Ground-state bootstrap of two coupled Kerr oscillators with two-photon driving

Bosonic modes a and b have, with no cut-off on the number of quanta,
  H = a†²a² − 4a†a + 0.5(a†² + a²) + b†²b² + 0.5(a†²b² + b†²a²).
Bound its lowest eigenvalue E₀ on both sides.

Bounds, including derived ones, are rounded outwards (lower ones down, upper ones up). Widths and growth factors come from the printed numbers, and keep two significant digits.

Means are taken in a ground state, averaged over b → −b, a → −a and complex conjugation, so they are real. The equations of motion are
  [a, H] = 2a†a² + a†b² + a† − 4a
  [b, H] = b†a² + 2b†b²
Stationarity, ⟨[O, H]⟩ = 0, gives
  O = a²: 4⟨a†a³⟩ + 2⟨a†ab²⟩ − 6⟨a²⟩ + 2⟨a†a⟩ + ⟨b²⟩ + 1 = 0
  O = b²: 2⟨b†a²b⟩ + 4⟨b†b³⟩ + ⟨a²⟩ + 2⟨b²⟩ = 0
  O = b†²a²: 4⟨a†b†²a³⟩ − 2⟨a†²b†a²b⟩ − 4⟨b†³a²b⟩ + 2⟨a†b†²ab²⟩ − ⟨a†²a²⟩ − 8⟨b†²a²⟩ + 2⟨a†ab²⟩ + ⟨b†²b²⟩ + ⟨b²⟩ = 0
No operator lowers the ground energy, so ⟨O†[H, O]⟩ ≥ 0:
  O = a: −2⟨a†²a²⟩ − ⟨b†²a²⟩ − ⟨a²⟩ + 4⟨a†a⟩ ≥ 0
  O = a†: 2⟨a†²a²⟩ + ⟨b†²a²⟩ + ⟨a²⟩ − 4 ≥ 0
  O = b: −⟨b†²a²⟩ − 2⟨b†²b²⟩ ≥ 0
  O = b†: ⟨b†²a²⟩ + 2⟨b†²b²⟩ + 4⟨b†b⟩ ≥ 0
  O = a†a: −2⟨b†²a²⟩ − 2⟨a²⟩ ≥ 0
  O = a†b: −⟨a†b†²a³⟩ + 2⟨a†²b†a²b⟩ + ⟨b†³a²b⟩ − 2⟨a†b†²ab²⟩ + ⟨b†a²b⟩ − ⟨b†²a²⟩ − 2⟨b†²b²⟩ − 4⟨b†b⟩ ≥ 0

For a short certificate, H equals −9.56 + v†Gv, where the positive pivots of G's Gaussian elimination show that it is a sum of squares:
  v = (b², a², a†a, a†², 1), G = [1, 0.5, 0, 0, 0; 0.5, 0.3229, −0.11, 0, 0.608; 0, −0.11, 0.652, 0.11, −2.3762; 0, 0, 0.11, 0.0251, −0.328; 0, 0.608, −2.3762, −0.328, 9.5098], pivots ≈ 1.0, 0.073, 0.49, 2.0×10⁻⁴, 0.038
So E₀ ≥ −9.56.

By themselves, squares O†O with O above degree 2 add nothing, since their leading terms can't cancel. They count in the rows that impose both ⟨O†O⟩ ≥ 0 and ⟨O†[H, O]⟩ ≥ 0. The table has the least and greatest ⟨H⟩ that the constraints allow, for all O up to a degree, from exactly checked semidefinite duals. The width between them is relative to 0.721, the best upper bound's gain over the best coherent state, whose energy is about −8.333.

constraints | free moments | lower | upper | width | seconds
squares only | 15 | −9.388 | none | — | 0.05
both, degree 2 | 23 | −9.362 | −2.299 | 9.8 | 0.1
both, degree 3 | 47 | −9.223 | −6.770 | 3.4 | 0.3
both, degree 4 | 82 | −9.05448 | −8.699 | 0.49 | 2
both, degree 5 | 130 | −9.054018478 | −9.027 | 0.037 | 8
both, degree 6 | 193 | −9.054018475 | −9.037 | 0.024 | 67

A trial state with 30 oscillator states a mode gives E₀ ≤ −9.054018474. With constraints left out at degree 4, each bound's distance from the opposite end of the best interval, [−9.054018475, −9.054018474], grows by the factor in brackets:

restriction | lower | upper
O above degree 2 only annihilates | −9.258 (×440) | −3.259 (×16)
O above degree 2 has at most one creation operator | −9.133 (×170) | −6.793 (×6.4)
no O above degree 2 mixes modes | −9.150 (×210) | −5.479 (×10)
⟨O†[H, O]⟩ ≥ 0 only to degree 3, stationarity kept | −9.05448 (×1.0) | −8.633 (×1.2)
⟨O†O⟩ only to degree 3 | −9.159 (×230) | −8.366 (×1.9)

With ⟨H⟩ at most the trial state's energy, the constraints bound other means, beside uncertified values.

mean of | certified at degree 4 | an optimum with squares only
a†a | [3.535, 3.548] | 3.59
b†b | [1.723, 1.735] | 1.91
a†²a² | [10.668, 10.730] | 10.45
a†² + a² | [−5.9701, −5.9609] | −5.79
a†b†ab | [5.729, 5.775] | 6.57

The best coherent state, rounded to a = 1.8i and b = −1.3, gives E₀ ≤ −8.321. The ratio ⟨a†²a²⟩/⟨a†a⟩² is in [0.847, 0.859], so the number distribution is narrower than Poisson's. The covariance of a†a and b†b is negative, in [−0.43, −0.31].